Delsarte–Yudin bounds for 41 quaternionic lines on ℍP² with the Yukawa repulsion exp(−5r)/r

N = 41 lines in quaternionic 3-space act as classical particles. Unit vectors x and y have the distance r = √(1 − |⟨x,y⟩|²). The energy E sums exp(−5r)/r over all 820 pairs, and E₀ is its minimum.

Bounds are rounded outwards (lower ones down, upper ones up). Gaps come from the printed bounds.

Write exp(−5r)/r as f(t), with t = |⟨x,y⟩|². The zonal polynomials of ℍP² are P₁ = (3t − 1)/2, P₂ = (28t² − 21t + 3)/10, P₃ = (30t³ − 36t² + 12t − 1)/5, P₄ = (99t⁴ − 165t³ + 90t² − 18t + 1)/7, … By the addition theorem, each structure factor S_k = 1 + (2/41) Σ_pairs P_k(t) is a sum of squares. For h = Σ c_k P_k,
E = 840.5 c₀ − 20.5 h(1) + Σ_pairs (f − h) + 20.5 Σ_(k≥1) c_k S_k,
so E₀ ≥ 840.5 c₀ − 20.5 h(1) if h ≤ f and c₁, c₂, … ≥ 0.

Where should h touch f? The uniform moments are ⟨t^j⟩ = 1/3, 1/7, 1/14, 5/126, … If S₁ to S_m vanished, a particle's 40 partners would have Σ t^j = 41⟨t^j⟩ − 1 = 38/3, 34/7, 27/14, 79/126, … up to j = m. Rule m, the Gauss or Radau quadrature for these sums, puts w partners at each root t of a polynomial. As f's derivatives are nonnegative, its Hermite interpolant there is an h ≤ f. Each has c_k ≥ 0, and proves E₀ ≥ 20.5 Σ w f. The last column is the rule's own 1 + Σ w P_(m+1)(t), which no real configuration can make negative. All entries are calculated from the unrounded t and w.
m | polynomial | t (w) | f(t) | lower bound | S_(m+1)
1 | 60t − 19 | 0.317 (40) | 0.01939 | 15.90 | −2.4
2 | t(133t − 51) | 0 (6.97), 0.383 (33.03) | 0.006738, 0.02512 | 17.971 | −0.40
3 | 364t² − 168t + 9 | 0.062 (9.83), 0.400 (30.17) | 0.008140, 0.02681 | 18.223 | 2.0
At m = 4, the rule has a root outside (0, 1). Rule 3 has S₅ = 0.89, S₆ = 0.67, S₇ = 1.2, S₈ = 1.0, S₉ = 0.98, and nothing negative up to k = 16, so by duality those degrees add nothing.

For an explicit h of degree 3, round the nodes to 0.1, 0.1, 0.4, 0.4 (doubled where h is tangent). Calculated unrounded and shown to 6 decimals, f's divided differences are
order 0: 0.00918, 0.00918, 0.026848, 0.026848
order 1: 0.029291, 0.058893, 0.109024
order 2: 0.098673, 0.167104
order 3: 0.228104
h = 0.00918 + 0.029291(t − 0.1) + 0.098673(t − 0.1)² + 0.228104(t − 0.1)²(t − 0.4)
= 0.006325 + 0.030086t − 0.03819t² + 0.228104t³
= 0.027191 + 0.076997 P₁ + 0.08412 P₂ + 0.038017 P₃.
Here f − h = (t − 0.1)²(t − 0.4)² f⁽⁴⁾(ξ)/24 ≥ 0, h(1) = 0.226325 and E₀ ≥ 18.21.

The best of 1000 numerical descents has, numerically, 41 inequivalent sites, with t from 8×10⁻⁶ to 0.499. Its verified energy gives 18.223 ≤ E₀ ≤ 18.372. Random positions average 25.781, so the correlation energy (the amount that the upper bound saves) is 7.409. Relative to the correlation energy, the gap is 33% at degree 1, 5.4% at 2 and 2.0% at 3.

Of the remaining gap of 0.149, Σ (f − h) supplies 58.9% (all shares are uncertified, and from unrounded values). Here the trial's pairs are assigned to the relaxed optimum's nearest shell in t:
r | partners, relaxed | partners, trial | share of gap
0.775 | 30.2 | 30.15 | 45.9%
0.969 | 9.83 | 9.85 | 13.0%
The S_k supply 41.1%. Forbidding P_k at degree 3 adds the last column to the relative gap. A 0 means zero within the solvers' tolerance.
k | c_k | relaxed S_k | trial S_k | share of gap | loss
1 | 0.0761 | 0 | 0.00027 | 0.3% | 144%
2 | 0.0817 | 0 | 0.0065 | 7.4% | 31%
3 | 0.0345 | 0 | 0.070 | 33.4% | 3.4%

No slack term can exceed the gap, so a ground state has every r ≥ 0.42 (by interval bounds on the last f − h; the trial's least is 0.708) and S₁ ≤ 0.149/(20.5c₁) ≤ 0.096.